Replacing an exponential by a rational function for a Yukawa well in three dimensions

(a) A particle in three dimensions has H = −∇² + V with V = −1/r − 20e^(−r)/r (ħ²/2m = 1). E₀ is its lowest energy. Enclose E₀ using only rational arithmetic for the lower bound.
(b) As in (a), with V = −2/r − 20e^(−r)/r.

Bounds are rounded outwards (lower ones down, upper ones up). Gaps and percentages come from the rounded numbers as printed.

(a) The ground state has no node, so work among radial states. Here ∇²ψ = ψ″ + 2ψ′/r, with weight r².

For real W(r), integrating ‖ψ′ + Wψ‖² by parts gives H = A†A + U, with A = d/dr + W and U = V + div W − W², where div W = W′ + 2W/r (it is enough to treat ψ that vanish near r = 0). As A†A ≥ 0, E₀ ≥ inf U, and a number lies under U if the difference can be written with no negative term. Cutting the series of e^r makes the well deeper, so V may be replaced by a rational function under it.

With V ≥ −1/r − 20/(r + r²) and W = (240r + 263)/(25(r + 1)),
  div W − W² = −2(28800r³ + 57120r² + 22297r − 6575)/(625r(r + 1)²)
  r(r + 1)²(U + 557/6) = 101r³/150 + 706r²/375 − 1939r/3750 + 1/25 = (r − 3/20)²(101r/150 + 16/9) + 1381r²/4500 + 67r/60000 ≥ 0
so E₀ ≥ −557/6 > −92.8334.

With V ≥ −1/r − 20/(r + r² + r³/2) and W = (62r + 63)/(3(r² + 2r + 2)),
  div W − W² = −(3658r³ + 7068r² + 2475r − 756)/(9r(r² + 2r + 2)²)
  (r² + 2r + 2)²(U + 277/3) = 277r⁴/3 + 1105r³/3 + 2954r²/9 − 284r/3 + 19/3 = (r − 1/8)²(277r²/3 + 4697r/12 + 1216/3) + 11117r²/576 + 141r/256 ≥ 0
so E₀ ≥ −277/3 > −92.3334.

Upper bound. With the true V, ψ = e^(−ar) has ⟨H⟩ = a² − a − 20a(2a/(2a + 1))², least near a = 10.4. For a = 21/2, E₀ ≤ 441/4 − 21/2 − 210(21/22)² = −44331/484 < −91.5929.

So −92.3334 ≤ E₀ ≤ −91.5929, a gap of 0.68% of the kinetic energy (109). Numerically (uncertified) E₀ ≈ −91.59773. On the same scale the lower bounds −92.8334 and −92.3334 miss it by 1.1% and 0.67%, and the upper by 0.0044%.

(b) With V ≥ −2/r − 20/(r + r²) and W = (61r + 66)/(6(r + 1)),
  div W − W² = −(3721r³ + 7320r² + 2862r − 792)/(36r(r + 1)²)
  (r + 1)²(U + 207/2) = 5r²/36 + 5r/3 ≥ 0
so E₀ ≥ −207/2 = −103.5.

With V ≥ −2/r − 20/(r + r² + r³/2) and W = (202r + 221)/(20(r + 1)),
  div W − W² = −(40804r³ + 81204r² + 32301r − 8840)/(400r(r + 1)²)
  r(r + 1)²(r² + 2r + 2)(U + 1541/15) = 217r⁵/300 + 571r⁴/300 + 24409r³/1200 + 679r²/40 − 2303r/600 + 1/5 = (r − 1/10)²(217r³/300 + 256r²/125 + 97r/6 + 20) + 8581r³/1875 + 14089r²/75000 ≥ 0
so E₀ ≥ −1541/15 > −102.7334.

Upper bound. With the true V, ψ = e^(−ar) has ⟨H⟩ = a² − 2a − 20a(2a/(2a + 1))², least near a = 10.9. For a = 11, E₀ ≤ 121 − 22 − 220(22/23)² = −54109/529 < −102.2854.

So −102.7334 ≤ E₀ ≤ −102.2854, a gap of 0.37% of the kinetic energy (120). Numerically (uncertified) E₀ ≈ −102.28943. On the same scale the lower bounds −103.5000 and −102.7334 miss it by 1.0% and 0.37%, and the upper by 0.0034%.